A quantum dot of 21 unit cubes in three layers

Layer 1:
· · · · ·
· A · B ·
· C D E F
G H · · ·

Layer 2:
· I J · ·
· K L · ·
· M N O P
· Q · · ·

Layer 3:
· · · · ·
· · · · ·
· R S T U
· · · · ·

Layers are stacked along z, with x to the right and y up the page. Bound the lowest eigenvalue λ of the continuum −∇² in the union of A to U, with ψ = 0 on its surface. Is the seven-point finite-difference eigenvalue a bound here?

Bounds are rounded outwards (lower ones down, upper ones up). Gaps come from the printed bounds.

Enlarging the dot lowers λ, so the enclosing 5×4×3 box gives λ ≥ π²(1/25 + 1/16 + 1/9) ≥ 2.108. The ball of the same volume 21, with a radius just under 1.7115, lies lower too (Faber–Krahn), so λ ≥ π²/1.7115² ≥ 3.369. Along a wall-to-wall chord of length ℓ, the kinetic energy is at least π²/ℓ² per unit probability. Summed over the axis-parallel chords through a point, 1/ℓ² is 1/16 + 1/16 + 1/9 = 17/72 in M; 1/16 + 1/9 + 1/9 = 41/144 in C and N; 1/16 + 1/9 + 1/4 = 61/144 in E; 1/16 + 1/4 + 1/4 = 9/16 in K; 1/9 + 1/4 + 1/4 = 11/18 in H; 1/16 + 1/9 + 1 = 169/144 in D, F, O, P, R, S, T and U; and no less in A, B, G, I, J, L and Q. So λ ≥ 17π²/72 ≥ 2.330.

A plane section, which costs at least its own lowest level (certified separately), can replace two of the chords. Each cube then pays for its section and for the chord normal to it.

normal | sections and their lower bounds | a cheapest cube | λ ≥
x | ACHIKMQR 3.20; DJLNS 8.00; BEOT 9.35; FPU 10.96; G 19.73 | C: 3.20 + π²/16 | 3.81
y | CDEFMNOPRSTU 1.71; AKL, GHQ 9.58; IJ 12.33; B 19.73 | M: 1.71 + π²/16 | 2.32
z | IJKLMNOPQ 3.40; ABCDEFGH 7.51; RSTU 10.48 | M: 3.40 + π²/9 | 4.49

The inscribed 4×1×3 box CDEFMNOPRSTU gives λ ≤ 169π²/144 ≤ 11.59. A better trial state mixes the normalized ground states of four boxes, each extended by zero: u₁ on CDEFMNOPRSTU (4×1×3, level 11.59), u₂ on ACHKMQ (1×3×2, level 13.44), u₃ on IJKLMN (2×3×1, level 13.44) and u₄ on IKMQ (1×4×1, level 20.36). Where they overlap, (∫uᵢuⱼ, ∫∇uᵢ·∇uⱼ) is (0.139, 0.392) for u₁u₂; (0.153, 0.433) for u₁u₃; (0.0997, 0.232) for u₁u₄; (0.219, 1.11) for u₂u₃; (0.535, 6.92) for u₂u₄ and u₃u₄. These are rounded to the safe side, and ψ = 10u₁ + 6u₂ + 6u₃ − u₄ has ∫ψ² ≥ 208.974 and ∫|∇ψ|² ≤ 2155.24, so λ ≤ 10.32.

Hersch's method gives each shared face its own number p, and adds p∫ψ² over that face to the energy on one side and −p∫ψ² on the other, which changes nothing in total. Each cube then separates into intervals with these Robin coefficients at their ends (∞ at walls), and λ is at least the lowest cube's level. The table gives each interval's two coefficients and its ground state, with rounded constants and coordinates measured within the cube, and adds up the exact levels, each rounded down.

cube | x ends: ground state | y | z | level ≥
A | (∞, ∞): sin(πx) | (−1.1, ∞): sinh(0.553(1−y)) | (∞, −1.5): sinh(1.29z) | 9.86 − 0.31 − 1.66 = 7.89
B | (∞, ∞): sin(πx) | (−3.4, ∞): sinh(3.39(1−y)) | (∞, ∞): sin(πz) | 9.86 − 11.51 + 9.86 = 8.21
C | (∞, 1.2): sin(2.09x) | (1.3, 1.1): cos(1.41y − 0.75) | (∞, −0.5): sin(1.17z) | 4.37 + 1.98 + 1.35 = 7.70
D | (−1.2, 0.8): cosh(1.24(1−x) + 0.76) | (∞, ∞): sin(πy) | (∞, −1.2): sinh(0.790z) | −1.55 + 9.86 − 0.63 = 7.68
E | (−0.8, 2.2): sinh(0.497(1−x) + 0.23) | (∞, 3.4): sin(2.51y) | (∞, −0.4): sin(1.26z) | −0.25 + 6.28 + 1.59 = 7.62
F | (−2.2, ∞): sinh(2.14(1−x)) | (∞, ∞): sin(πy) | (∞, 0.1): sin(1.63z) | −4.58 + 9.86 + 2.66 = 7.94
G | (∞, −3.4): sinh(3.39x) | (∞, ∞): sin(πy) | (∞, ∞): sin(πz) | −11.51 + 9.86 + 9.86 = 8.21
H | (3.4, ∞): sin(2.51(1−x)) | (∞, −1.3): sinh(0.978y) | (∞, 0): sin(πz/2) | 6.28 − 0.96 + 2.46 = 7.78
I | (∞, 0.8): sin(1.96x) | (−2.5, ∞): sinh(2.46(1−y)) | (∞, ∞): sin(πz) | 3.83 − 6.08 + 9.86 = 7.61
J | (−0.8, ∞): sin(0.759(1−x)) | (−1.8, ∞): sinh(1.68(1−y)) | (∞, ∞): sin(πz) | 0.57 − 2.82 + 9.86 = 7.61
K | (∞, 0.5): sin(1.84x) | (−0.9, 2.5): sinh(0.654(1−y) + 0.27) | (1.5, ∞): sin(2.17(1−z)) | 3.37 − 0.43 + 4.72 = 7.66
L | (−0.5, ∞): sin(1.17(1−x)) | (−1.9, 1.8): cosh(1.90(1−y) + 1.8) | (∞, ∞): sin(πz) | 1.35 − 3.62 + 9.86 = 7.59
M | (∞, 0.6): sin(1.88x) | (2.2, 0.9): cos(1.51y − 0.97) | (0.5, 2.2): sin(1.37(1−z) + 0.56) | 3.53 + 2.27 + 1.86 = 7.66
N | (−0.6, 1.8): sin(0.293(1−x) + 0.16) | (∞, 1.9): sin(2.27y) | (1.2, 1.9): cos(1.55z − 0.66) | 0.08 + 5.14 + 2.39 = 7.61
O | (−1.8, 1.7): cosh(1.80(1−x) + 1.8) | (∞, ∞): sin(πy) | (0.4, 1): cos(1.09z − 0.35) | −3.26 + 9.86 + 1.19 = 7.79
P | (−1.7, ∞): sinh(1.55(1−x)) | (∞, ∞): sin(πy) | (−0.1, 0.6): cos(0.613z + 0.16) | −2.42 + 9.86 + 0.37 = 7.81
Q | (∞, ∞): sin(πx) | (∞, −2.2): sinh(2.14y) | (0, ∞): cos(πz/2) | 9.86 − 4.58 + 2.46 = 7.74
R | (∞, 0): sin(πx/2) | (∞, ∞): sin(πy) | (−2.2, ∞): sinh(2.14(1−z)) | 2.46 + 9.86 − 4.58 = 7.74
S | (0, 1.5): cos(0.988x) | (∞, ∞): sin(πy) | (−1.9, ∞): sinh(1.80(1−z)) | 0.97 + 9.86 − 3.24 = 7.59
T | (−1.5, 1.9): sinh(1.48(1−x) + 1.0) | (∞, ∞): sin(πy) | (−1, ∞): (1−z) | −2.20 + 9.86 = 7.66
U | (−1.9, ∞): sinh(1.80(1−x)) | (∞, ∞): sin(πy) | (−0.6, ∞): sin(1.05(1−z)) | −3.24 + 9.86 + 1.10 = 7.72

Hence λ ≥ 7.59, set by L and S, which beats the planes' 4.49. Subdividing tightens this. Each row below uses the optimal p on its grid for the lower bound, and Rayleigh–Ritz with piecewise triquadratic functions for the upper one. Graded parts grow as 1:3:5 from both ends.

parts per side | numbers p | functions | lower | upper | gap/upper | time
1 | 30 | 61 | 7.68 | 8.93 | 14% | 10 ms
2 equal | 372 | 867 | 7.90 | 8.73 | 9.5% | 80 ms
4 equal | 3504 | 8743 | 8.22 | 8.64 | 4.9% | 1.1 s
4 graded | 3504 | 8743 | 8.33 | 8.61 | 3.3% | 1.2 s
6 graded | 12420 | 31691 | 8.44 | 8.59 | 1.7% | 11 s

On a box, the seven-point Laplacian always underestimates λ. On this region it gives, in floating point:

spacing | inner points | eigenvalue | verdict
1/2 | 61 | 8.81 | too high
1/3 | 308 | 8.95 | too high
1/4 | 867 | 8.90 | too high
1/6 | 3425 | 8.80 | too high
1/8 | 8743 | 8.74 | too high

So it is not a lower bound here.